Barta's bound for the Heisenberg model on a 14-site fragment of the simple cubic lattice

For 14 spins 1/2, H = Σ Sᵢ·Sⱼ over 21 bonds: 1–2, 1–3, 1–7, 2–4, 2–8, 3–4, 5–6, 5–7, 5–9, 6–8, 6–10, 7–8, 7–11, 8–12, 9–10, 9–11, 10–12, 11–12, 11–13, 12–14, 13–14. Bound the lowest energy E with total Sᶻ = 0, and the step from E to the lowest energy with Sᶻ = 1.

Bounds are rounded outwards (lower ones down, upper ones up) unless marked “about”. Errors and the step's range come from the printed bounds.

Rotating the sublattice {1,4,5,8,10,11,14} by π about z (Marshall) makes every exchange element −1/2, so E ≥ min Hψ/ψ for any ψ > 0 on the 3432 configurations with 7 spins down. By Lieb–Mattis the ground state has spin (7 − 7)/2 = 0, so E is its energy. If a counts antiparallel bonds, ψ = 1 has Hψ/ψ = 5.25 − a. As a is at most 21 and averages 21×2×7×7/(14×13) = 147/13, −15.75 ≤ E ≤ −6.057.

Take ψ = tᵃ with t = 1.28. Exchanging an antiparallel bond's spins adds −½t^(the change in a) to the diagonal energy. The worst configuration at each a:
a | configurations | down spins of the worst | Hψ/ψ
21 | 2 | {2,3,6,7,9,12,13} | −5.25 − ½(2t⁻² + 2t⁻³ + 7t⁻⁴ + 6t⁻⁵ + 4t⁻⁶) ≥ −8.969
19 | 6 | {1,4,6,7,9,12,13} | −4.25 − ½(1 + 2t⁻¹ + 3t⁻² + 2t⁻³ + 8t⁻⁴ + 2t⁻⁵ + t⁻⁶) ≥ −8.819
18 | 4 | {1,2,6,7,9,12,13} | −3.75 − ½(t³ + t + t⁻² + 2t⁻³ + 8t⁻⁴ + 3t⁻⁵ + 2t⁻⁶) ≥ −8.375
17 | 30 | {1,4,5,8,10,12,13} | −3.25 − ½(t² + 3 + 5t⁻² + 6t⁻³ + 2t⁻⁴) ≥ −8.899
16 | 52 | {2,3,5,6,9,12,13} | −2.75 − ½(t⁵ + 3t⁻¹ + 6t⁻² + 2t⁻³ + 3t⁻⁴ + t⁻⁵) ≥ −8.653
15 | 146 | {2,3,6,8,9,12,13} | −2.25 − ½(t⁶ + 2 + 2t⁻¹ + 7t⁻² + 2t⁻³ + t⁻⁴) ≥ −9.030
14 | 272 | {1,4,6,7,9,10,13} | −1.75 − ½(t⁵ + t + 3 + 3t⁻¹ + 5t⁻² + t⁻³) ≥ −8.545
13 | 414 | {2,3,6,8,9,11,13} | −1.25 − ½(5t² + 5 + 2t⁻¹ + t⁻²) ≥ −8.933
12 | 600 | {2,3,7,8,9,11,12} | −0.75 − ½(t⁵ + t⁴ + t² + 2t + 2 + 2t⁻¹ + 2t⁻² + t⁻³) ≥ −8.540
11 | 690 | {2,3,6,8,10,12,13} | −0.25 − ½(t⁶ + 2t⁴ + t² + 3 + 2t⁻¹ + 2t⁻²) ≥ −8.845
10 | 556 | {1,2,3,9,10,11,12} | 0.25 − ½(2t⁴ + t³ + 4t² + t + 1 + t⁻¹) ≥ −8.291
9 | 374 | {1,4,5,7,9,11,13} | 0.75 − ½(2t⁶ + 2t⁴ + t² + 1 + 2t⁻¹ + t⁻²) ≥ −8.739
8 | 180 | {1,2,5,7,9,11,13} | 1.25 − ½(t⁶ + 3t⁴ + t³ + t² + 2t) ≥ −8.124
7 | 70 | {1,3,5,7,9,11,13} | 1.75 − ½(2t⁶ + 3t⁴ + 2t²) ≥ −8.313
6 | 32 | {1,2,3,5,6,7,8} | 2.25 − ½(2t⁶ + 2t⁴ + t + 1) ≥ −5.973
5 | 4 | {1…5,7,8} | 2.75 − ½(t⁶ + t⁴ + t² + t + 1) ≥ −2.751
So E ≥ −9.030. Raising t worsens the row a = 15, and lowering it a = 21. Numerically, those values of a hold 17% and 13% of the true state's weight.

For comparison, H is the sum of the stars of 2, 3 and 4 bonds around {1,4,5,8,10,11,14}, with the minima −(2 + 2)/4, −(3 + 2)/4 and −(4 + 2)/4, so E ≥ −2×1 − 3×1.25 − 2×1.5 = −8.75.

The eigenvector certifies −8.16497 ≤ E ≤ −8.16496. Barta's and Rayleigh's bounds, each optimized, with parameters counted after symmetry and errors relative to that upper end:
  tᵃ (1 parameter): −9.013 (10%) and −7.760 (5.0%)
  a factor per bond (14 parameters, 0.1 s): −8.705 (6.6%) and −7.910 (3.1%)
  + pairs at distance 2 (28 parameters, 0.3 s): −8.570 (5.0%) and −8.100 (0.80%)
  + all pairs (42 parameters, 0.3 s): −8.458 (3.6%) and −8.132 (0.40%)
Rayleigh's best t is about 1.400, and at its unrounded value Barta's bound is about −13.5.

With 6 spins down, such functions give [−7.922, −7.526]. So by them alone the singlet–triplet gap lies between −7.922 + 8.132 = 0.21 and −7.526 + 8.458 = 0.932. That sector's eigenvector certifies [−7.55326, −7.55325], and the two eigenvectors narrow the difference to [0.6117, 0.61172].